The magnetization curve of a spin-1 Heisenberg strip with three sites, one triangle and one pendant spin per cell

Each cell n ∈ ℤ has spins aₙ, bₙ and cₙ of length 1 (ħ = 1), and

H = H₀ − h Sᶻ_total, with H₀ = Σₙ [aₙ·bₙ + 0.5 (aₙ·cₙ + cₙ·aₙ₊₁) + aₙ·aₙ₊₁].

Bound M, the ground state's Sᶻ per cell, for h ≥ 0.

Bounds on energies, M and h are rounded outwards (lower ones down, upper ones up). Widths come from the printed bounds.

Let e(h) be the ground-state energy per cell. At h = 4.5, the translates of

K = a₁·b₁ + 0.5 a₁·c₁ + 0.5 c₁·a₂ + a₁·a₂ − 2.75 aᶻ₁ − 1.75 aᶻ₂ − 4.5 bᶻ₁ − 4.5 cᶻ₁

add up to H. The lowest sectors of K begin at −9.243 for total Sᶻ = 1 (16 states), −11.185 for 2 (10), −11.3713 for 3 (4) and −10.5 for 4 (1). So e(4.5) ≥ −11.372.

Below, L ≤ e comes in the same way from clusters of up to seven spins, with optimized weights. These are separate certificates, which are not printed, and L(4.5) = −11.178 improves on the bound from K. A matrix-product state with ⟨H₀⟩ ≤ ε and magnetization m (both rounded safely) gives e ≤ U = ε − hm, rounded up. Reversing all spins shows that M ≥ 0 for h > 0. A ground state at h is a trial state at h′, so (h′ − h)M ≤ U(h) − L(h′), and the best h′ on each side gives the last column. A cluster certificate proves M = 3 for h > 6.193.

h | ε | m | U | L | proved M
0 | −2.8007 | 0 | −2.8007 | −2.927 | within ±1.35
0.5 | −2.7157 | 1.2513 | −3.3413 | −3.474 | 0.82 to 1.63
1 | −2.5406 | 1.4917 | −4.0323 | −4.175 | 1.11 to 1.82
1.5 | −2.3119 | 1.675 | −4.8244 | −4.97 | 1.35 to 1.98
2 | −2.0247 | 1.8397 | −5.7041 | −5.846 | 1.52 to 2.11
2.5 | −1.701 | 1.9837 | −6.6602 | −6.803 | 1.69 to 2.22
3 | −1.4476 | 2.0743 | −7.6705 | −7.806 | 1.82 to 2.34
3.5 | −1.061 | 2.1933 | −8.7375 | −8.876 | 1.93 to 2.45
4 | −0.6018 | 2.3157 | −9.8646 | −10.017 | 2.05 to 2.54
4.5 | −0.0517 | 2.445 | −11.0542 | −11.178 | 2.17 to 2.68
5 | 0.5789 | 2.5778 | −12.3101 | −12.403 | 2.29 to 2.76
5.5 | 1.2508 | 2.7058 | −13.6311 | −13.734 | 2.45 to 2.87
6 | 2.0981 | 2.8528 | −15.0187 | −15.065 | 2.61 to 2.97
6.5 | 3 | 3 | −16.5 | −16.5 | 3

The trial magnetization rises at every step of this grid until it saturates.

At h = 3, the rows 2 and 4.5 give (−5.846 + 7.6705)/1 ≤ M ≤ (−7.6705 + 11.178)/1.5. That interval depends on the cluster (a run of sites in the order a₁, b₁, c₁, a₂, …) as follows. The row a₁…a₂ beats the −11.372 of K on the same cluster, because K has simple weights in place of the optimal ones.

best of up to three clusters of each length, by the sum of both L | L(2) | L(4.5) | M(3) | width, as a part of saturation | time
a₁…a₂ | −6.261 | −11.365 | 1.40 to 2.47 | 36% | 0.07 s
a₁…b₂ | −6.185 | −11.347 | 1.48 to 2.46 | 33% | 0.1 s
a₁…c₂ | −6.185 | −11.347 | 1.48 to 2.46 | 33% | 0.2 s
first table (up to 7 spins) | −5.846 | −11.178 | 1.82 to 2.34 | 17% | 0.9 s

The rounded table can't prove an exactly flat plateau, but it limits how wide one can be. A state of magnetization M has ⟨H₀⟩ ≥ L + hM for every row of the first table. To be a ground state it must lie at or below every trial energy, which is possible only between the fields listed here for chosen values of M.

M | ⟨H₀⟩ ≥ | lowest h | highest h
0 | −2.927 | 0 | (−2.7157 + 2.927)/1.2513 ≤ 0.17
1 | −2.927 | 0 | (−2.5406 + 2.927)/(1.4917 − 1) ≤ 0.79
2 | −1.803 | (−1.803 + 2.3119)/(2 − 1.675) ≥ 1.56 | (−0.6018 + 1.803)/(2.3157 − 2) ≤ 3.81